Raising a lower bound with T1 and T2 operators, a few at a time: two C–C π bonds and one lone pair of fluoroacetylene with its C1–C2 bond stretched to 1.40 Å

Fluoroacetylene (C₂HF, SMILES C#CF, with its heavy atoms numbered from the left), with its C1–C2 bond stretched from 1.19 to 1.40 Å. It lies along z. We keep 6 electrons in 5 localized RHF/cc-pVDZ orbitals, and freeze the other 16. Filled in the mean field: 1 = px(F), 2 = πx(C1–C2), 3 = πy(C1–C2). Empty: 4 = πx*(C1–C2), 5 = πy*(C1–C2).

Let a_p and b_p remove an up and a down electron from orbital p, and E_pq = a_p†a_q + b_p†b_q. Then H = Σ h_pq E_pq + ½ Σ (pq|rs) (E_pq E_rs − δ_qr E_ps) is defined by these rounded integrals, with h_pq = h_qp and (pq|rs) = (qp|rs) = (rs|pq). Any others are set to zero. That can drop small repulsion integrals, apart from their mean field, which we add to h. With that and the rounding, this H is only a model of the active space. Energies are in millihartree.
h11 = −2674, h22 = −2193, h33 = −2191, h44 = −2012, h55 = −2025, h12 = −98, h14 = −28, h24 = 163, h35 = 156
(11|11) = 880, (11|22) = 265, (11|33) = 262, (11|44) = 322, (11|55) = 313, (22|22) = 453, (22|33) = 417, (22|44) = 459, (22|55) = 426, (33|33) = 453, (33|44) = 426, (33|55) = 459, (44|44) = 492, (44|55) = 454, (55|55) = 492
(12|12) = 5, (14|14) = 33, (15|15) = 3, (23|23) = 18, (24|24) = 139, (25|25) = 13, (34|34) = 13, (35|35) = 139, (45|45) = 19
(11|12) = 13, (11|14) = 119, (11|24) = −81, (11|35) = −78, (22|12) = −2, (22|14) = −32, (33|12) = −2, (33|14) = −27, (44|12) = 2, (44|14) = −27, (44|24) = −16, (44|35) = −13, (55|12) = 2, (55|14) = −22, (55|24) = −13, (55|35) = −16
(12|24) = −24, (12|35) = −19, (13|25) = −2, (13|34) = −2, (14|24) = −7, (14|35) = −8, (15|23) = −3, (15|45) = −3, (23|45) = 16, (24|35) = 112, (25|34) = 13

E₀ is the lowest energy of this finite-basis H for 6 electrons with total spin 0. ⟨H⟩ is linear in the moments γ_pq = ⟨E_pq⟩ and Γ(pq|rs) = ⟨E_pq E_rs⟩ − δ_qr γ_ps, the spin-free one- and two-electron reduced density matrices (RDMs). As H is real, we can take the state to be real, with γ_pq = γ_qp and Γ(pq|rs) = Γ(rs|pq) = Γ(qp|sr). Minimizing ⟨H⟩ over all values of the moments that meet a chosen set of necessary conditions is a semidefinite program, and gives a lower bound (the variational 2-RDM method, or bootstrap).

Our operators are the excitations E_pq, the triplet excitations M_pq = √6 b_p†a_q, the singlet pairs S_pq = b_q a_p + b_p a_q, the triplet pairs T_pq = √6 a_q a_p, the hole pairs S† and T†, and c_p = √2 a_p and c†. The square roots only clear fractions. Averaging a state over all directions of its spin leaves γ and Γ unchanged, so we always do so, for trial states too. Then γ and Γ determine the averages of our operators' products, through ⟨a_p†a_q⟩ = γ_pq/2, ⟨a_p†b_r†b_s a_q⟩ = [2Γ(pq|rs) + Γ(ps|rq)]/6 and ⟨a_p†a_r†a_s a_q⟩ = [Γ(pq|rs) − Γ(ps|rq)]/6, and the same with a and b exchanged.

The N-representability conditions that we impose are:
- Sum rules, two for the number of electrons and one for the total spin: Σ γ_pp = 6, Σ_r Γ(pq|rr) = 5γ_pq and Σ_r Γ(pr|rq) = −γ_pq.
- The square O†O has ⟨O†O⟩ ≥ 0 for every real combination O of the operators in a chosen basis, so that their moment matrix ⟨A†B⟩ is positive semidefinite. It has a block for each type of operator, and the constant 1 counts as type E. Complete blocks give the P (S, T), Q (S†, T†) and G (E, M) conditions.

For a cubic operator O, the three-body terms cancel in the anticommutator {O†, O} = O†O + OO†, which we take as its square. So ⟨{O†, O}⟩ ≥ 0 is one more condition on the same moments (Erdahl). Cubic operators in the basis get blocks of their own, with entries ⟨{A†, B}⟩. The blocks Ec and Ma hold the products E_pq c_r (spin 1/2) and M_pq a_r (spin 3/2), and if complete they give the T2 condition. Sc and Ta hold S_pq c_r (spin 1/2) and T_pq a_r (spin 3/2), and give T1. Not all are independent, as S_pq c_r + S_qr c_p + S_rp c_q = 0. As in the T2′ condition, block Ec can also take linear operators L′ and L″, through ⟨(O + L′)†(O + L′) + (O + L″)(O + L″)†⟩ ≥ 0. We still write this as ⟨{O†, O}⟩, counting L′ and L″ among O's terms and marking them, as in c1′ and c1″.

This H is small enough to diagonalize, so we do that first. To make a trial state, we take the main kets of the exact lowest state, and optimize and round their amplitudes. This trial state, which we don't normalize, gives an upper bound. In its kets, pq creates the singlet pair a_p†b_q† + a_q†b_p†, and pp creates a_p†b_p†.
ψ = 500|11 22 33⟩ − 84|11 33 44⟩ − 82|11 22 55⟩ − 31|11 24 35⟩ + 30|11 44 55⟩ + 20|11 23 45⟩ − 11|11 22 44⟩ − 11|11 33 55⟩ − 9|12 33 44⟩ − 8|22 33 44⟩ − 6|11 24 33⟩ + 4|12 44 55⟩ + 4|14 22 35⟩ − 2|11 35 44⟩ − 2|13 22 45⟩ + 2|14 22 33⟩ + 2|22 44 55⟩ − |12 35 44⟩
Its energy is U ≈ −8683.804, and its correlation energy, counted from its first ket, is 84. The orbitals hold 2.00, 1.91, 1.91, 0.09 and 0.09 electrons. By the gap we mean U minus the lower bound, and by a gain or loss a rise or fall of the lower bound. We also use E₀ to judge our progress and decide when to stop.

We start with every linear and quadratic operator in the basis. The bound is then −8687.36.

At each step we look for single operators or small groups that would rule out the current minimizer, and shortlist them, mainly by cheap estimates that use ψ. We try each candidate by solving again, and keep the one that raises the bound most per operator. Those that we show or work through are picked afterwards: the winner, and a sample that favours large gains and violations. Choices are made before rounding, and ties or very near ties are broken arbitrarily. Gains, losses and computed bounds follow from the rounded gaps, so a very small gain or loss shows as zero. Moments, matrix entries, weights and other diagnostics are each rounded from unrounded values, so they can disagree in the last digits, or show as zero when small. Numbers are computed in floating point unless they are called proved. Proved bounds are rounded outwards, and the windows between them come from the printed numbers, as do percentages. By the minimizer we mean the optimal moments, taken near their analytic centre if they aren't unique.

In tables, O combines the new operators, and perhaps some already in the basis, so that its square has a negative average at the minimizer.

Steps 1 to 3, showing only what we keep:
step | gap | add | O | ⟨{O†, O}⟩ | in ψ | gain
1 | 3.56 | M23a4, M44a5 | M44a5 − 0.4 M23a4 | −0.010 | 0.0016 | 0.40
2 | 3.16 | M32a4 | M32a4 + 0.4 M44a5 | −0.011 | 0.0016 | 0.20
3 | 2.957 | M24a5 | M44a5 − 0.4 M23a4 + 0.03 M24a5 | −0.0040 | 0.0026 | 0.090

The dual solution is a certificate: it writes ⟨H⟩ as the bound plus nonnegative terms, such as weighted squares. A term's slack is its value in ψ, so the slacks add up to the gap and show where the bound, or ψ, falls short. In a tight certificate, an operator's square can therefore have a large weight only if the operator nearly annihilates ψ. A certificate's split into squares isn't unique, so squares that we quote in different places can come from different splits. If a square averages to −v at the minimizer, forcing it up to zero should raise the bound by about kv²/2, where k is its stiffness. A new operator often gains more than that, since it allows other squares too. One extra solve gives the stiffness of every square: 1/k = gᵀ(∇²Φ)⁻¹g, where g is the gradient of that average with respect to the independent moments, and Φ = −μ Σ log det is the interior-point solver's barrier, summed over the blocks and scalar inequalities, at the central path's point with μ = gap/200.

Step 4. The gap is 2.867. We try 48 candidates, and show 6.
Terms with most slack, taking at most one from each block: the square of E35 + 0.74 E24 + 0.29 E53 − 1.09 + … with weight 190 has 1.5.
add | lowest eigenvector of the enlarged matrix | eigenvalue −v | eigenvector's square in ψ | k | kv²/2 | gain
M11a5 | 0.9 M44a5 − 0.3 M23a4 + 0.3 M11a5 + 0.04 M32a4 + … | −0.00061 | 0.00042 | 86000 | 0.016 | 0.042
M22a3, M53a5 | 0.8 M53a5 + 0.5 M22a3 − 0.2 M44a5 + 0.05 M23a4 + … | −0.0074 | 0.0014 | 2000 | 0.055 | 0.063
M22a5 | 0.6 M22a5 + 0.5 M23a4 − 0.4 M44a5 − 0.4 M32a4 + … | −0.0041 | 0.0010 | 2300 | 0.019 | 0.024
M32a5, M54a5 | 0.9 M54a5 + 0.4 M32a5 | −0.0055 | 0.00069 | 4000 | 0.061 | 0.055
S23c4, S33c5 | S33c5 + 0.3 S23c4 | −0.0041 | 0.00030 | 8600 | 0.072 | 0.089
S23c5, S25c3 | S25c3 − 0.2 S23c5 | −0.0057 | 0.00051 | 3100 | 0.050 | 0.038
We keep S23c4 and S33c5. Since S23c4 takes an electron from the nearly empty πx*(C1–C2), and its adjoint puts an electron into the nearly full πy(C1–C2), both nearly annihilate ψ, and its square averages to only 0.077 there. The new certificate has S23c4 in the square of S33c5 + 0.28 S23c4, with weight 42.

Step 5. The gap is 2.778. We try 63 candidates, and show 13.
(a) The minimizer has Γ(22|33) = 3.669 (3.691 in ψ) and Γ(25|52) = −0.089 (−0.078 in ψ; coefficient 13 in ⟨H⟩, counting every term with this moment). For A = S25c3 and B = S33c4,
⟨{A†, A}⟩ = 4 − 2γ22 − 2γ33 − 2γ55 + Γ(22|33) + 2Γ(22|55) + 2Γ(25|52) + Γ(33|55) = −0.0003
⟨{A†, B}⟩ = −2Γ(23|54) − 2Γ(24|53) = −0.040, ⟨{B†, B}⟩ = 8 − 8γ33 − 4γ44 + 4Γ(33|33) + 4Γ(33|44) = 0.45
So O = A + 0.1B has ⟨{O†, O}⟩ = −0.0038, against 0.00094 in ψ.
Adding S25c3 and S33c4 would give the enlarged matrix the lowest eigenvalue −0.0038, whose eigenvector's square has stiffness 3200, which suggests a gain of 0.023. They gain 0.046, and separately they gain 0.000 and 0.000.
(b) The minimizer has Γ(34|43) = −0.090 (−0.082 in ψ; coefficient 13 in ⟨H⟩) and Γ(24|42) = 0.024 (0.018 in ψ; coefficient 139 in ⟨H⟩). For A = M42a4 and B = M32a3,
⟨{A†, A}⟩ = 3γ44 − Γ(22|44) − 2Γ(24|42) − 3Γ(44|44) = 0.0157
⟨{A†, B}⟩ = −Γ(33|44) − 2Γ(34|43) = 0.0333, ⟨{B†, B}⟩ = 3γ33 − Γ(22|33) − 2Γ(23|32) − 3Γ(33|33) = 0.052
So O = A − 0.6B has ⟨{O†, O}⟩ = −0.0055, against 0.0015 in ψ.
Adding M32a3 and M42a4 would give eigenvalue −0.0041 and stiffness 1000, so we expect 0.008. They gain 0.012, though neither helps alone.
(c) The minimizer has Γ(25|52) = −0.089 (−0.078 in ψ; coefficient 13 in ⟨H⟩) and Γ(35|53) = 0.025 (0.020 in ψ; coefficient 139 in ⟨H⟩). For A = M53a5 and B = M22a3,
⟨{A†, A}⟩ = 3γ55 − Γ(33|55) − 2Γ(35|53) − 3Γ(55|55) = 0.0139
⟨{A†, B}⟩ = Γ(22|55) + 2Γ(25|52) = −0.0336, ⟨{B†, B}⟩ = 3γ22 − 3Γ(22|22) − Γ(22|33) − 2Γ(23|32) = 0.055
So O = A + 0.6B has ⟨{O†, O}⟩ = −0.0066, against 0.0013 in ψ.
Adding M22a3 and M53a5 would give eigenvalue −0.0055 and stiffness 1400, so we expect 0.021. They gain 0.063, and separately they gain 0.015 and 0.008.
Gains from other candidates: M11a5 → 0.049; M12a5 → 0.039; M13a4 → 0.040; M22a3 → 0.015; M32a3, M42a4 and M53a4 → 0.034; M32a3 and M53a4 → 0.026; M33a5 → 0.015; M43a4 and M53a5 → 0.054; S15c2 → 0.005; S25c4 and S45c2 → 0.032.
We keep M11a5, which takes two electrons from px(F) and πy*(C1–C2) and puts one into px(F). The new certificate has M11a5 in the square of M44a5 − 0.38 M23a4 + 0.38 M11a5 + 0.17 M32a4 + …, with weight 68.

Step 6. The gap is 2.729. We try 64 candidates, and show 5.
Gains from some candidates: M22a3 → 0.015; M22a3 and M53a5 → 0.064; M33a5 → 0.014; S22c5 → 0.006; S23c5 and S25c3 → 0.046.
A larger group can help where its members can't. So when progress is slow, we may also add many of a block's operators at once, and repeatedly drop those that the certificate needs least. Of the groups along the way that are small enough for one step (never over 14) and keep over 15% of the gain that the pruning starts with, we take the one that gains most per operator. Blocks that are hardly violated or lack fewer than four operators are left out. A dash means that the operators added gain too little to be worth pruning, or that pruning left no such group. In block Ec the pruning starts from only 64 of the missing operators.
block | lowest eigenvalue if complete | missing operators | gain from all | group left by pruning | its gain | per operator
Ec | −0.021 | 135 | 1.592 | E11c5, E23c4, E35c3, E42c3, E43c2, E44c5, E53c3, E55c5 | 0.321 | 0.040
Ma | −0.0084 | 45 | 0.242 | M32a5, M33a5, M54a5 | 0.057 | 0.019
Sc | −0.0088 | 48 | 0.223 | S11c2, S22c1, S25c3, S33c1, S34c5, S35c2, S35c4, S44c2, S55c2 | 0.136 | 0.015
We keep E11c5, E23c4, E35c3, E42c3, E43c2, E44c5, E53c3 and E55c5.

Step 7. The gap is 2.408. We try 69 candidates, and show 9.
The minimizer has Γ(24|53) = 0.113 (0.100 in ψ; coefficient 224 in ⟨H⟩) and Γ(22|33) = 3.668 (3.691 in ψ). For A = S25c3, B = S35c2 and C = S33c4,
⟨{A†, A}⟩ = 4 − 2γ22 − 2γ33 − 2γ55 + Γ(22|33) + 2Γ(22|55) + 2Γ(25|52) + Γ(33|55) = −0.003
⟨{A†, B}⟩ = −2 + γ22 + γ33 + γ55 − Γ(22|55) + Γ(23|32) − Γ(25|52) − Γ(33|55) − Γ(35|53) = −0.012, ⟨{B†, B}⟩ = 4 − 2γ22 − 2γ33 − 2γ55 + Γ(22|33) + Γ(22|55) + 2Γ(33|55) + 2Γ(35|53) = 0.104
⟨{A†, C}⟩ = −2Γ(23|54) − 2Γ(24|53) = −0.035, ⟨{B†, C}⟩ = 2Γ(24|53) = 0.225, ⟨{C†, C}⟩ = 8 − 8γ33 − 4γ44 + 4Γ(33|33) + 4Γ(33|44) = 0.45
So O = A − B + 0.5C has ⟨{O†, O}⟩ = −0.023, against 0.0056 in ψ.
Adding S25c3, S33c4 and S35c2 would give eigenvalue −0.011 and stiffness 1100, so we expect 0.067. They gain 0.063, and separately they gain 0.009, 0.000 and 0.000.
Other candidates:
add | eigenvector | −v | in ψ | k | kv²/2 | gain
E41c3 | 0.6 E35c3 + 0.6 E55c5 − 0.3 E23c4 − 0.015 E41c3 + … | −0.00084 | 0.0036 | 220000 | 0.078 | 0.068
E42c5 | 0.6 E55c5 + 0.6 E35c3 − 0.3 E23c4 − 0.021 E42c5 + … | −0.00015 | 0.0040 | 260000 | 0.003 | 0.008
M22a5 | 0.7 M22a5 + 0.6 M23a4 − 0.4 M44a5 − 0.2 M32a4 + … | −0.0048 | 0.00061 | 3300 | 0.038 | 0.022
M32a5, M33a4 | 0.9 M33a4 + 0.5 M32a5 | −0.0042 | 0.0010 | 5400 | 0.048 | 0.033
M32a5, M54a5 | 0.9 M54a5 + 0.4 M32a5 | −0.0076 | 0.00061 | 2400 | 0.069 | 0.056
S25c4 | 0.8 S25c4 + 0.6 S33c5 + 0.2 S23c4 | −0.0063 | 0.0019 | 640 | 0.013 | 0.010
S33c4, S35c1, S35c2 | 0.9 S35c2 − 0.4 S33c4 − 0.1 S35c1 | −0.0078 | 0.00071 | 3900 | 0.12 | 0.064
S34c2 | 0.9 S33c5 + 0.3 S23c4 + 0.1 S34c2 | −0.00020 | 0.00043 | 49000 | 0.001 | 0.004
We keep E41c3, which takes two electrons from px(F) and πy(C1–C2) and puts one into πx*(C1–C2). The new certificate has E41c3 in the square of E35c3 + 0.97 E55c5 − 0.46 E23c4 + 0.44 E11c5 + 0.24 E44c5 − 0.022 E41c3 + …, with weight 35, and its cross terms with E41c3 supply −2.9 of the coefficient −16 of Γ(14|35) in ⟨H⟩.

Step 8. The gap is 2.340. We try 69 candidates, and show 9.
Slack in each block or other part of the certificate, leaving out any that rounds to zero: E 1.38, M 0.21, S 0.12, S† 0.25, T† 0.01, Ec 0.33, Ma 0.02, Sc 0.02.
The minimizer has Γ(25|52) = −0.087 (−0.078 in ψ; coefficient 13 in ⟨H⟩) and γ55 = 0.091 (0.086 in ψ). For A = S25c4 and B = S33c5,
⟨{A†, A}⟩ = 4 − 2γ22 − 2γ44 − 2γ55 + Γ(22|44) + 2Γ(22|55) + 2Γ(25|52) + Γ(44|55) = −0.0022
⟨{A†, B}⟩ = −2Γ(23|43) = −0.0057, ⟨{B†, B}⟩ = 8 − 8γ33 − 4γ55 + 4Γ(33|33) + 4Γ(33|55) = 0.011
So O = A + 0.4B has ⟨{O†, O}⟩ = −0.0050, against 0.0047 in ψ.
Adding S25c4 would give eigenvalue −0.0071 and stiffness 630, so we expect 0.016. It gains 0.014.
Other candidates:
add | eigenvector | −v | in ψ | k | kv²/2 | gain
E45c4 | 0.6 E45c4 + 0.5 E35c3 + 0.4 E55c5 + 0.3 E23c4 + … | −0.0011 | 0.0020 | 17000 | 0.010 | 0.015
c5′ | 0.9 c5′ + 0.4 E35c3 + 0.2 E53c3 + 0.2 E42c3 + … | −0.0024 | 0.0048 | 28000 | 0.081 | 0.066
M22a3, M53a5 | 0.6 M53a5 + 0.6 M22a3 + 0.5 M32a4 + 0.08 M44a5 + … | −0.010 | 0.0021 | 510 | 0.026 | 0.034
M22a5 | 0.7 M22a5 + 0.5 M23a4 − 0.4 M44a5 − 0.2 M32a4 + … | −0.0049 | 0.00060 | 3600 | 0.043 | 0.026
M32a5, M54a5 | 0.9 M54a5 + 0.4 M32a5 | −0.0086 | 0.00060 | 2400 | 0.089 | 0.072
M33a5 | 0.7 M44a5 + 0.5 M33a5 − 0.4 M23a4 + 0.2 M32a4 + … | −0.0024 | 0.00035 | 13000 | 0.037 | 0.026
M43a4 | M32a4 + 0.2 M43a4 + 0.1 M23a4 + … | −0.00071 | 0.0030 | 2100 | 0.001 | 0.001
S33c4, S35c2 | 0.9 S35c2 − 0.4 S33c4 | −0.0071 | 0.0018 | 4000 | 0.10 | 0.059
We keep c5′.

Step 9. The gap is 2.274. We try 69 candidates, and show 7.
The minimizer has γ55 = 0.091 (0.086 in ψ). For A = S33c5, B = S23c4 and C = S15c2,
⟨{A†, A}⟩ = 8 − 8γ33 − 4γ55 + 4Γ(33|33) + 4Γ(33|55) = 0.01194
⟨{A†, B}⟩ = 2Γ(23|45) = −0.03130, ⟨{B†, B}⟩ = 4 − 2γ22 − 2γ33 − 2γ44 + 2Γ(22|33) + Γ(22|44) + 2Γ(23|32) + Γ(33|44) = 0.0820
⟨{A†, C}⟩ = −2Γ(13|23) = 0.0042, ⟨{B†, C}⟩ = −Γ(13|54) − Γ(14|53) = 0.0025, ⟨{C†, C}⟩ = 4 − 2γ11 − 2γ22 − 2γ55 + Γ(11|22) + 2Γ(11|55) + 2Γ(15|51) + Γ(22|55) = 0.14
So O = A + 0.4B − 0.04C has ⟨{O†, O}⟩ = −0.00017, against 0.0011 in ψ.
Adding S15c2 would give eigenvalue −0.00016 and stiffness 35000, so we expect less than 0.001. It gains 0.005.
Other candidates:
add | eigenvector | −v | in ψ | k | kv²/2 | gain
E32c4 | 0.9 c5′ − 0.4 E55c5 − 0.2 E35c3 + 0.08 E32c4 + … | −0.00057 | 0.00038 | 260000 | 0.042 | 0.040
E34c2 | 0.8 c5′ + 0.4 E34c2 + 0.3 E35c3 + 0.2 E53c3 + … | −0.00069 | 0.0033 | 53000 | 0.013 | 0.026
E52c2 | 0.8 c5′ + 0.4 E35c3 + 0.2 E53c3 + 0.03 E52c2 + … | −0.0013 | 0.0036 | 39000 | 0.033 | 0.058
M32a5, M54a5 | 0.9 M54a5 + 0.4 M32a5 | −0.0026 | 0.00061 | 4500 | 0.015 | 0.020
S24c5, S44c3 | 0.6 S33c5 − 0.6 S24c5 + 0.3 S44c3 + 0.3 S23c4 | −0.0059 | 0.00086 | 270 | 0.005 | 0.005
S25c4 | 0.7 S33c5 + 0.7 S25c4 + 0.3 S23c4 | −0.0050 | 0.0017 | 580 | 0.007 | 0.006
We keep E52c2, which takes two electrons from πx(C1–C2) and puts one into πy*(C1–C2).

Step 10. The gap is 2.216. We try 52 candidates, and show 11.
The minimizer has γ55 = 0.091 (0.086 in ψ). For A = S33c5, B = S25c4 and C = S23c4,
⟨{A†, A}⟩ = 8 − 8γ33 − 4γ55 + 4Γ(33|33) + 4Γ(33|55) = 0.0082
⟨{A†, B}⟩ = −2Γ(23|43) = −0.0026, ⟨{B†, B}⟩ = 4 − 2γ22 − 2γ44 − 2γ55 + Γ(22|44) + 2Γ(22|55) + 2Γ(25|52) + Γ(44|55) = 0.0042
⟨{A†, C}⟩ = 2Γ(23|45) = −0.0258, ⟨{B†, C}⟩ = −2γ35 + 2Γ(22|35) + 2Γ(23|52) + Γ(35|44) = −0.0022, ⟨{C†, C}⟩ = 4 − 2γ22 − 2γ33 − 2γ44 + 2Γ(22|33) + Γ(22|44) + 2Γ(23|32) + Γ(33|44) = 0.081
So O = A + 0.6B + 0.3C has ⟨{O†, O}⟩ = −0.0024, against 0.0015 in ψ.
Adding S25c4 would give eigenvalue −0.0017 and stiffness 970, so we expect 0.001. It gains 0.002.
Other candidates:
add | eigenvector | −v | in ψ | k | kv²/2 | gain
E25c1 | 0.6 c5′ − 0.5 E55c5 − 0.4 E35c3 + 0.1 E25c1 + … | −0.00021 | 0.0011 | 190000 | 0.004 | 0.011
E32c4 | 0.6 E35c3 + 0.6 E55c5 − 0.3 E23c4 − 0.2 E32c4 + … | −0.0014 | 0.0033 | 51000 | 0.050 | 0.087
E33c5 | 0.7 E55c5 + 0.5 E35c3 − 0.3 E23c4 + 0.2 E33c5 + … | −0.00030 | 0.0014 | 290000 | 0.013 | 0.020
E52c4 | 0.6 c5′ + 0.5 E35c3 + 0.4 E55c5 + 0.3 E52c4 + … | −0.00066 | 0.0042 | 5800 | 0.001 | 0.003
E54c4 | 0.6 E35c3 + 0.5 E55c5 − 0.3 E23c4 + 0.2 E54c4 + … | −0.0013 | 0.0036 | 73000 | 0.062 | 0.078
c3″ | 0.8 c5′ + 0.4 E35c3 + 0.2 E53c3 − 0.04 c3″ + … | −0.00014 | 0.0039 | 360000 | 0.004 | 0.009
M22a5 | 0.7 M22a5 + 0.5 M11a5 + 0.4 M44a5 − 0.3 M32a4 + … | −0.0010 | 0.00021 | 28000 | 0.014 | 0.041
M33a5 | 0.9 M33a5 − 0.3 M44a5 + 0.2 M32a4 − 0.08 M23a4 + … | −0.0026 | 0.00011 | 3700 | 0.013 | 0.041
M52a4 | 0.8 M44a5 + 0.5 M52a4 − 0.3 M23a4 + 0.2 M11a5 + … | −0.0028 | 0.0020 | 480 | 0.002 | 0.002
S25c3, S45c3, S55c2 | 0.7 S45c3 + 0.6 S25c3 + 0.3 S55c2 | −0.0073 | 0.0018 | 750 | 0.020 | 0.025
We keep E32c4, which takes two electrons from πx(C1–C2) and πx*(C1–C2) and puts one into πy(C1–C2). Since E32c4 puts an electron into the nearly full πy(C1–C2), and its adjoint puts an electron into the nearly full πx(C1–C2), both nearly annihilate ψ, and its square averages to only 0.078 there. The new certificate has E32c4 in the square of E35c3 + 0.94 E55c5 + 0.45 E11c5 − 0.2 E32c4 + …, with weight 39.

Step 11. The gap is 2.129. We try 69 candidates, and show 9.
Terms with most slack: the square of E24 + 0.86 E35 + 0.34 E33 − 1.31 + … with weight 128 has 1.1; the square of E35c3 + 0.79 E55c5 + 0.54 c5′ + 0.44 E11c5 + … with weight 34 has 0.36.
The minimizer has Γ(23|54) = −0.093 (−0.087 in ψ; coefficient 32 in ⟨H⟩) and Γ(22|33) = 3.671 (3.691 in ψ). For A = M33a5, B = M22a5 and C = M23a4,
⟨{A†, A}⟩ = 3γ33 − 3Γ(33|33) − Γ(33|55) − 2Γ(35|53) = 0.0156
⟨{A†, B}⟩ = −Γ(22|33) − 2Γ(23|32) = −0.0439, ⟨{B†, B}⟩ = 3γ22 − 3Γ(22|22) − Γ(22|55) − 2Γ(25|52) = 0.122
⟨{A†, C}⟩ = −2Γ(23|54) − Γ(24|53) = 0.0759, ⟨{B†, C}⟩ = Γ(23|54) − Γ(24|53) = −0.2027, ⟨{C†, C}⟩ = 3γ22 − 2Γ(22|33) − 2Γ(22|44) − Γ(23|32) − Γ(24|42) + Γ(33|44) − Γ(34|43) = 0.336
So O = A − 0.5B − 0.5C has ⟨{O†, O}⟩ = −0.0033, against 0.0013 in ψ.
Adding M22a5 and M33a5 would give eigenvalue −0.0029 and stiffness 3200, so we expect 0.013. They gain 0.009, and separately they gain 0.009 and 0.009.
Other candidates:
add | eigenvector | −v | in ψ | k | kv²/2 | gain
E42c5, E44c3, E53c5 | 0.5 E53c5 − 0.4 c5′ − 0.4 E42c5 − 0.4 E55c5 + … | −0.0086 | 0.0042 | 1000 | 0.037 | 0.108
E42c5, E53c5, E55c3 | 0.6 c5′ + 0.5 E35c3 + 0.3 E55c5 − 0.3 E53c5 + … | −0.0048 | 0.0080 | 1700 | 0.020 | 0.084
E44c3 | 0.6 E35c3 + 0.6 c5′ + 0.4 E55c5 − 0.06 E44c3 + … | −0.0010 | 0.0044 | 44000 | 0.022 | 0.045
E45c4 | 0.7 E45c4 + 0.6 E23c4 − 0.2 E55c5 − 0.2 E35c3 + … | −0.0017 | 0.0018 | 3600 | 0.005 | 0.042
E55c3 | 0.7 c5′ + 0.5 E35c3 + 0.3 E55c5 − 0.07 E55c3 + … | −0.0013 | 0.0058 | 38000 | 0.032 | 0.049
M22a5, M33a5, M53a5 | 0.7 M33a5 − 0.5 M22a5 − 0.4 M23a4 + 0.3 M53a5 + … | −0.0038 | 0.00067 | 2600 | 0.019 | 0.015
M33a5 | 0.9 M33a5 + 0.3 M32a4 − 0.2 M23a4 + 0.08 M44a5 + … | −0.0018 | 0.00024 | 7600 | 0.012 | 0.009
S24c5, S55c3 | 0.8 S55c3 + 0.5 S33c5 − 0.2 S24c5 + 0.1 S23c4 | −0.0056 | 0.00021 | 930 | 0.015 | 0.010
We keep E55c3, which takes two electrons from πy(C1–C2) and πy*(C1–C2) and puts one into πy*(C1–C2).

Step 12. The gap is 2.080. We try 51 candidates, and show 10.
The minimizer has γ55 = 0.091 (0.086 in ψ). For A = S55c3 and B = S24c5,
⟨{A†, A}⟩ = 8 − 4γ33 − 8γ55 + 4Γ(33|55) + 4Γ(55|55) = 0.0006
⟨{A†, B}⟩ = −2Γ(23|45) − 2Γ(25|43) = 0.027, ⟨{B†, B}⟩ = 4 − 2γ22 − 2γ44 − 2γ55 + 2Γ(22|44) + Γ(22|55) + 2Γ(24|42) + Γ(44|55) = 0.11
So O = A − 0.2B has ⟨{O†, O}⟩ = −0.0058, against 0.00053 in ψ.
Adding S24c5 and S55c3 would give eigenvalue −0.0067 and stiffness 1100, so we expect 0.025. They gain 0.025, and separately they gain 0.000 and 0.002.
Other candidates:
add | eigenvector | −v | in ψ | k | kv²/2 | gain
E22c5, E24c3 | 0.6 E35c3 − 0.6 E24c3 − 0.4 E55c5 + 0.3 E22c5 + … | −0.0034 | 0.0013 | 4000 | 0.023 | 0.078
E43c4 | 0.6 c5′ + 0.5 E35c3 + 0.3 E55c5 + 0.2 E43c4 + … | −0.0021 | 0.0050 | 13000 | 0.029 | 0.066
E44c3 | 0.6 E35c3 + 0.5 c5′ + 0.4 E55c5 − 0.08 E44c3 + … | −0.0017 | 0.0051 | 25000 | 0.036 | 0.068
E45c2 | 0.8 c5′ + 0.4 E35c3 + 0.2 E53c3 + 0.05 E45c2 + … | −0.00059 | 0.0040 | 120000 | 0.021 | 0.033
E52c4 | 0.6 E35c3 + 0.5 E55c5 + 0.3 E11c5 + 0.2 E52c4 + … | −0.00026 | 0.0034 | 16000 | 0.001 | 0.004
E54c4 | 0.7 E32c4 + 0.6 E54c4 + 0.4 c5′ + 0.1 E35c3 + … | −0.0019 | 0.0014 | 19000 | 0.034 | 0.045
M22a5 | 0.8 M22a5 + 0.4 M11a5 + 0.3 M23a4 + 0.3 M44a5 + … | −0.0013 | 0.00030 | 11000 | 0.009 | 0.025
M33a5 | M33a5 − 0.2 M44a5 − 0.1 M23a4 + 0.1 M32a4 + … | −0.0030 | 0.00010 | 2800 | 0.013 | 0.025
S45c2, S55c3 | 0.9 S55c3 + 0.3 S33c5 + 0.2 S45c2 + 0.08 S23c4 | −0.0068 | 0.00023 | 1200 | 0.028 | 0.025
We keep E44c3, which takes two electrons from πy(C1–C2) and πx*(C1–C2) and puts one into πx*(C1–C2).

Step 13. The gap is 2.012. We try 50 candidates, and show 6.
The minimizer has γ55 = 0.091 (0.086 in ψ). For A = S55c3, B = S34c2 and C = S44c3,
⟨{A†, A}⟩ = 8 − 4γ33 − 8γ55 + 4Γ(33|55) + 4Γ(55|55) = −0.001
⟨{A†, B}⟩ = −2Γ(25|45) = 0.004, ⟨{B†, B}⟩ = 4 − 2γ22 − 2γ33 − 2γ44 + Γ(22|33) + Γ(22|44) + 2Γ(33|44) + 2Γ(34|43) = 0.002
⟨{A†, C}⟩ = 4Γ(45|45) = 0.050, ⟨{B†, C}⟩ = 2γ24 + 2Γ(23|34) − 2Γ(24|44) = −0.01, ⟨{C†, C}⟩ = 8 − 4γ33 − 8γ44 + 4Γ(33|44) + 4Γ(44|44) = 0.45
So O = A − 0.4B − 0.1C has ⟨{O†, O}⟩ = −0.010, against 0.0013 in ψ.
Adding S34c2, S44c3 and S55c3 would give eigenvalue −0.011 and stiffness 670, so we expect 0.041. They gain 0.036, and separately they gain 0.001, 0.001 and 0.009.
Other candidates:
add | eigenvector | −v | in ψ | k | kv²/2 | gain
E45c4 | 0.5 E23c4 + 0.5 E45c4 − 0.4 E35c3 − 0.3 E55c5 + … | −0.0010 | 0.0037 | 19000 | 0.010 | 0.064
E54c4 | 0.6 E32c4 + 0.6 E54c4 + 0.4 c5′ + 0.2 E35c3 + … | −0.0020 | 0.0016 | 20000 | 0.040 | 0.060
M22a5 | 0.7 M44a5 + 0.6 M22a5 + 0.4 M11a5 + 0.1 M23a4 + … | −0.0013 | 0.00007 | 24000 | 0.020 | 0.033
M52a4 | 0.7 M52a4 + 0.5 M44a5 − 0.4 M32a4 − 0.2 M23a4 + … | −0.0058 | 0.0039 | 380 | 0.006 | 0.007
S55c3 | 0.7 S55c3 + 0.7 S33c5 + 0.2 S23c4 | −0.0055 | 0.0039 | 690 | 0.010 | 0.009
We keep E45c4, which takes two electrons from πx*(C1–C2) and πy*(C1–C2) and puts one into πx*(C1–C2). The new certificate has E45c4 in the square of c5′ + 0.67 E35c3 − 0.66 E23c4 − 0.58 E45c4 − 0.15 E32c4 + …, with weight 44, and its cross terms with E45c4 supply 15 of the coefficient 32 of Γ(23|45) in ⟨H⟩.

Step 14. The gap is 1.948. We try 50 candidates, and show 8.
add | eigenvector | −v | in ψ | k | kv²/2 | gain
E25c2 | 0.6 c5′ − 0.4 E23c4 + 0.4 E25c2 − 0.3 E45c4 + … | −0.0010 | 0.0025 | 48000 | 0.024 | 0.062
E54c4 | 0.5 E32c4 + 0.5 E54c4 − 0.4 E23c4 + 0.4 E35c3 + … | −0.0016 | 0.0024 | 25000 | 0.032 | 0.037
c5″ | 0.6 c5″ − 0.4 c5′ + 0.4 E45c4 − 0.3 E11c5 + … | −0.00053 | 0.0027 | 220000 | 0.031 | 0.048
M33a5, M53a5 | 0.7 M33a5 + 0.6 M53a5 − 0.5 M44a5 − 0.1 M32a4 + … | −0.011 | 0.0025 | 430 | 0.026 | 0.022
S22c5 | 0.9 S33c5 − 0.3 S23c4 − 0.3 S22c5 | −0.0015 | 0.00027 | 5600 | 0.006 | 0.007
S34c2 | 0.8 S33c5 + 0.6 S34c2 + 0.1 S23c4 | −0.00070 | 0.00075 | 15000 | 0.004 | 0.006
S44c3, S55c3 | 0.8 S55c3 + 0.6 S33c5 + 0.1 S23c4 − 0.1 S44c3 | −0.010 | 0.0006 | 580 | 0.029 | 0.016
S55c3 | 0.8 S33c5 + 0.6 S55c3 + 0.2 S23c4 | −0.0060 | 0.0028 | 670 | 0.012 | 0.013
We keep E25c2, which takes two electrons from πx(C1–C2) and πy*(C1–C2) and puts one into πx(C1–C2).

Step 15. The gap is 1.886. We try 69 candidates, and show 8.
add | eigenvector | −v | in ψ | k | kv²/2 | gain
E43c4 | 0.6 E45c4 + 0.5 E43c4 + 0.4 E23c4 + 0.3 c5′ + … | −0.0059 | 0.0044 | 680 | 0.012 | 0.029
E54c4 | 0.5 E32c4 + 0.5 E54c4 − 0.4 E23c4 + 0.4 E35c3 + … | −0.0017 | 0.0022 | 19000 | 0.027 | 0.043
c3″ | 0.5 c5′ + 0.5 E35c3 + 0.3 c3″ + 0.3 E55c5 + … | −0.0021 | 0.0055 | 14000 | 0.031 | 0.054
M23a5, M54a5 | 0.9 M23a5 − 0.3 M54a5 | −0.0031 | 0.00017 | 6000 | 0.029 | 0.030
S22c5 | 0.9 S33c5 − 0.3 S23c4 − 0.2 S22c5 | −0.0020 | 0.00027 | 5900 | 0.012 | 0.021
S24c5, S44c3 | 0.7 S33c5 + 0.6 S24c5 − 0.3 S44c3 + 0.2 S23c4 | −0.012 | 0.0006 | 160 | 0.012 | 0.015
S34c2 | 0.8 S33c5 + 0.6 S34c2 + 0.09 S23c4 | −0.0010 | 0.0011 | 9800 | 0.005 | 0.015
S55c3 | 0.8 S33c5 + 0.6 S55c3 + 0.2 S23c4 | −0.0059 | 0.0027 | 620 | 0.011 | 0.014
We keep c3″.

Step 16. The gap is 1.832. We try 69 candidates, and show 7.
add | eigenvector | −v | in ψ | k | kv²/2 | gain
E54c4 | 0.5 E32c4 − 0.4 E23c4 + 0.4 E54c4 + 0.4 E35c3 + … | −0.0015 | 0.0023 | 19000 | 0.021 | 0.040
c3′ | 0.5 E23c4 − 0.4 E35c3 + 0.4 E45c4 − 0.012 c3′ + … | −0.00025 | 0.0032 | 200000 | 0.006 | 0.014
M31a4 | M32a4 + 0.2 M23a4 − 0.1 M31a4 − 0.07 M11a5 + … | −0.0012 | 0.00008 | 18000 | 0.013 | 0.024
M52a4 | 0.7 M44a5 + 0.6 M52a4 + 0.3 M32a4 − 0.2 M23a4 + … | −0.0066 | 0.0025 | 220 | 0.005 | 0.007
S22c5 | 0.9 S33c5 − 0.3 S23c4 − 0.2 S22c5 | −0.0021 | 0.00030 | 5900 | 0.013 | 0.023
S34c2 | 0.8 S33c5 + 0.5 S34c2 + 0.1 S23c4 | −0.0010 | 0.00076 | 14000 | 0.007 | 0.019
S44c3, S55c3 | 0.8 S55c3 − 0.5 S33c5 − 0.2 S23c4 − 0.1 S44c3 | −0.0053 | 0.00057 | 630 | 0.009 | 0.014
We keep E54c4, which takes two electrons from πx*(C1–C2) and puts one into πy*(C1–C2). The new certificate has E54c4 in the square of E23c4 − 0.99 E35c3 − 0.72 c5′ − 0.55 E54c4 − 0.43 E32c4 + …, with weight 14, and its cross terms with E54c4 supply 6.6 of the coefficient 32 of Γ(23|54) in ⟨H⟩.

Step 17. The gap is 1.792. We try 69 candidates, and show 4.
Gains from some candidates: E13c1 → 0.016; E24c3 → 0.026; S35c4 and S55c2 → 0.009; S55c3 → 0.008.
We again add many operators at once and prune them. In block Ec the pruning starts from only 64 of the missing operators.
block | lowest eigenvalue if complete | missing operators | gain from all | group left by pruning | its gain | per operator
Ec | −0.016 | 117 | 0.655 | E11c2, E14c4, E22c4, E24c4, E25c5, E33c2, E33c5, E34c5, E35c4, E42c4, E43c5, E55c2, E55c4, c2′ | 0.253 | 0.018
Ma | −0.016 | 45 | 0.150 | M23a5, M32a3, M32a5, M43a5, M54a5 | 0.054 | 0.011
Sc | −0.017 | 48 | 0.141 | S11c2, S22c1, S25c3, S33c1, S35c4, S44c1, S44c2, S55c2 | 0.053 | 0.0066
We keep E24c3, which takes two electrons from πy(C1–C2) and πx*(C1–C2) and puts one into πx(C1–C2).

Step 18. The gap is 1.766. We try 68 candidates, and show 9.
add | eigenvector | −v | in ψ | k | kv²/2 | gain
E11c3 | 0.5 E55c5 − 0.4 E23c4 + 0.4 c5′ + 0.008 E11c3 + … | −0.00043 | 0.0030 | 140000 | 0.013 | 0.025
E22c5 | 0.6 E35c3 − 0.5 E24c3 − 0.4 c5′ + 0.3 E22c5 + … | −0.00060 | 0.0011 | 37000 | 0.007 | 0.019
E33c3 | 0.4 E55c5 − 0.4 E23c4 + 0.4 c5′ + 0.016 E33c3 + … | −0.00048 | 0.0032 | 120000 | 0.014 | 0.028
E33c5 | 0.6 E33c5 − 0.4 E11c5 − 0.3 E44c5 − 0.3 E24c3 + … | −0.0012 | 0.0016 | 15000 | 0.011 | 0.024
E54c2 | 0.7 c5′ + 0.4 E25c2 − 0.3 E23c4 + 0.06 E54c2 + … | −0.00022 | 0.0016 | 14000 | <0.001 | 0.002
M52a4 | 0.6 M52a4 + 0.6 M44a5 + 0.5 M32a4 − 0.2 M23a4 + … | −0.0070 | 0.0027 | 260 | 0.006 | 0.007
S23c5, S33c4, S34c5 | 0.7 S34c5 − 0.7 S23c5 − 0.3 S33c4 | −0.0051 | 0.0019 | 510 | 0.007 | 0.006
S44c3, S55c3 | 0.8 S55c3 − 0.6 S33c5 − 0.2 S23c4 − 0.1 S44c3 | −0.0093 | 0.00024 | 580 | 0.025 | 0.026
S55c3 | 0.7 S33c5 − 0.6 S55c3 + 0.2 S23c4 | −0.0057 | 0.0033 | 600 | 0.010 | 0.007
We keep E33c3, which takes two electrons from πy(C1–C2) and puts one into πy(C1–C2).

At steps 3 and 7 we also tried adding many operators at once and pruning them, but got no better small group. With 27 operators added, the bound is −8685.542 and the gap is 1.738. We stop here, after trying two more steps and undoing them, because they gain little per operator. The first one's best candidate, E33c5, would gain only 0.023. Adding many operators at once and pruning them gives no better small group.

To judge what completing one block would gain, we can add up kv²/2 over the negative eigenvectors that it would have at the last minimizer:
block | lowest eigenvalue | Σ kv²/2 | gain
Ec | −0.016 | 0.62 | 0.601
Ma | −0.012 | 0.063 | 0.188
Sc | −0.015 | 0.058 | 0.170
Ta | 0 | 0 | 0.000
Completing every cubic block would leave a gap of 1.136.

To see which of the first 17 choices still matter, we take each out of the final basis in turn:
operators | gain when added | loss if removed now
M23a4, M44a5 | 0.40 | 0.053
M32a4 | 0.20 | 0.032
M24a5 | 0.090 | 0.009
S23c4, S33c5 | 0.089 | 0.051
M11a5 | 0.049 | 0.003
E11c5, E23c4, E35c3, E42c3, E43c2, E44c5, E53c3, E55c5 | 0.321 | 0.991
E41c3 | 0.068 | 0.147
c5′ | 0.066 | 0.061
E52c2 | 0.058 | 0.221
E32c4 | 0.087 | 0.004
E55c3 | 0.049 | 0.113
E44c3 | 0.068 | 0.137
E45c4 | 0.064 | 0.069
E25c2 | 0.062 | 0.076
c3″ | 0.054 | 0.053
E54c4 | 0.040 | 0.048
E24c3 | 0.026 | 0.036

The sum-of-squares certificate for the conditions that we chose, rounded to rational numbers and verified in exact arithmetic, proves E₀ ≥ −8685.543. These are some of its main squares:
weight | operator | slack
143 | E24 + 0.63 E35 + 0.27 E42 − 0.86 + … | 0.92
39 | E35c3 − 0.87 E23c4 − 0.62 E45c4 + 0.52 E55c5 + … | 0.40
31 | S33c5 + 0.3 S23c4 | 0.01
15 | E55c5 + 0.75 E24c3 + 0.73 E25c2 + 0.51 c5′ + … | 0.08
9.4 | c5′ + 0.38 E25c2 − 0.32 E23c4 − 0.28 E45c4 + … | 0.02
8.6 | M44a5 + 0.64 M32a4 − 0.29 M23a4 + 0.28 M11a5 + … | 0.01
To see why E24 and E42 go together, note that E24|11 33 44⟩ = E42|11 22 33⟩. These kets have amplitudes −84 and 500 in ψ, so they cancel in E24 + 0.17 E42. Its square averages to 0.054 in ψ, against 0.11 for E24 alone.

With the trial state, we have proved −8685.543 ≤ E₀ ≤ −8683.804, a window of 1.739, or 2.1% of ψ's correlation energy. Our earlier diagonalization gave E₀ ≈ −8683.872, so the lower bound is off by 1.671 and the upper by 0.068.